Smearing bounds for a quantum plasma of three species

Point charges Z fill space on a rigid background of charge density −3/(4πr_s³), with Coulomb forces, in Hartree units. We bound the ground-state energy per particle, ε, at r_s = 0.04, 0.2, 2 and 8.

Species | Fixed share | Z | Mass | Statistics
A | 0.6 | 1 | 1 | Bose
B | 0.2 | 2 | 3 | Bose
C | 0.2 | 3 | 8 | Bose

Bounds are rounded outwards (lower ones down, upper ones up), and each species' trial energy is rounded up. Gaps come from the printed numbers.

Following Lieb and Narnhofer, smear each charge over a radius R, with a share Q(y) of it within yR. By Newton's theorem that lowers the repulsion, and with the self-energies Z²α/R added the electrostatic energy is positive. Here α = (1 + ∫₀¹Q²/y² dy)/2. The background costs ZβR²/(2r_s³) more, with β = ∫₀¹y² dQ. The best R = r_s∛(Zα/β) bounds the potential energy by −cZ^(5/3)/r_s, where c = (3/2)∛(α²β).

(a) The density ∝ (1 − y³)² has Q = 3y³ − 3y⁶ + y⁹, so Q²/y² = 9y⁴ − 18y⁷ + 15y¹⁰ − 6y¹³ + y¹⁶. Then 2α = 1 + 9/5 − 9/4 + 15/11 − 3/7 + 1/17 = 40419/26180, and β = 9/5 − 9/4 + 9/11 = 81/220. So ∛(α/β) = 1.280 and c ≤ 0.9047.

(b) The density ∝ (1 + 4y)(1 − y²)/y has Q = (30/47)y² + (80/47)y³ − (15/47)y⁴ − (48/47)y⁵, so Q²/y² = (900/2209)y² + (4800/2209)y³ + (5500/2209)y⁴ − (5280/2209)y⁵ − (7455/2209)y⁶ + (1440/2209)y⁷ + (2304/2209)y⁸. Then 2α = 1 + 300/2209 + 1200/2209 + 1100/2209 − 880/2209 − 1065/2209 + 180/2209 + 256/2209 = 3300/2209, and β = 15/47 + 48/47 − 10/47 − 240/329 = 131/329. So ∛(α/β) = 1.233 and c ≤ 0.9085.

(c) The density ∝ (1 + 2y)(1 − y⁵)/y² has Q = (42/65)y + (42/65)y² − (7/65)y⁶ − (12/65)y⁷, so Q²/y² = 1764/4225 + (3528/4225)y + (1764/4225)y² − (588/4225)y⁵ − (1596/4225)y⁶ − (1008/4225)y⁷ + (49/4225)y¹⁰ + (168/4225)y¹¹ + (144/4225)y¹². Then 2α = 1 + 1764/4225 + 1764/4225 + 588/4225 − 98/4225 − 228/4225 − 126/4225 + 49/46475 + 14/4225 + 144/54925 = 45294/24167, and β = 14/65 + 21/65 − 21/260 − 28/195 = 49/156. So ∛(α/β) = 1.440 and c ≤ 0.9765.

The uniform ball has α = β = 3/5 and c = 9/10, the best of these. Here ⟨Z^(5/3)⟩ = 0.6 + 0.2 × 3.1748 + 0.2 × 6.2403 = 2.4830, which one radius for all would raise to ∛(⟨Z²⟩²⟨Z⟩) = ∛(3.2² × 1.6) = 2.5398. The kinetic energy is dropped. From above, bosons take a Bogoliubov state or a bcc crystal of Gaussians. The species are either mixed but independent, or apart in neutral domains, and the table has each one's energy per particle.

r_s | 0.04 | 0.2 | 2 | 8
ε ≥, uniform balls of one radius | −57.15 | −11.43 | −1.143 | −0.2858
ε ≥, (a) | −56.16 | −11.24 | −1.124 | −0.2808
ε ≥, (b) | −56.40 | −11.28 | −1.128 | −0.2820
ε ≥, (c) | −60.62 | −12.13 | −1.213 | −0.3031
ε ≥, uniform balls with R ∝ ∛Z | −55.87 | −11.18 | −1.118 | −0.2794
A mixed | −3.26 (Bogoliubov) | −0.88 (Bogoliubov) | −0.116 (Bogoliubov) | −0.0405 (crystal)
B mixed | −14.62 (Bogoliubov) | −3.33 (Bogoliubov) | −0.679 (crystal) | −0.1969 (crystal)
C mixed | −37.86 (Bogoliubov) | −13.85 (crystal) | −1.816 (crystal) | −0.4790 (crystal)
ε ≤, mixed | −12.45 | −3.96 | −0.568 | −0.1594
A apart | −4.21 (Bogoliubov) | −1.16 (Bogoliubov) | −0.157 (Bogoliubov) | −0.0469 (crystal)
B apart | −21.89 (Bogoliubov) | −5.15 (Bogoliubov) | −0.988 (crystal) | −0.3013 (crystal)
C apart | −51.65 (Bogoliubov) | −17.68 (crystal) | −2.470 (crystal) | −0.6581 (crystal)
ε ≤, apart | −17.23 | −5.26 | −0.785 | −0.2200
best gap/(0.9⟨Z^(5/3)⟩/r_s) | 69% | 53% | 30% | 21%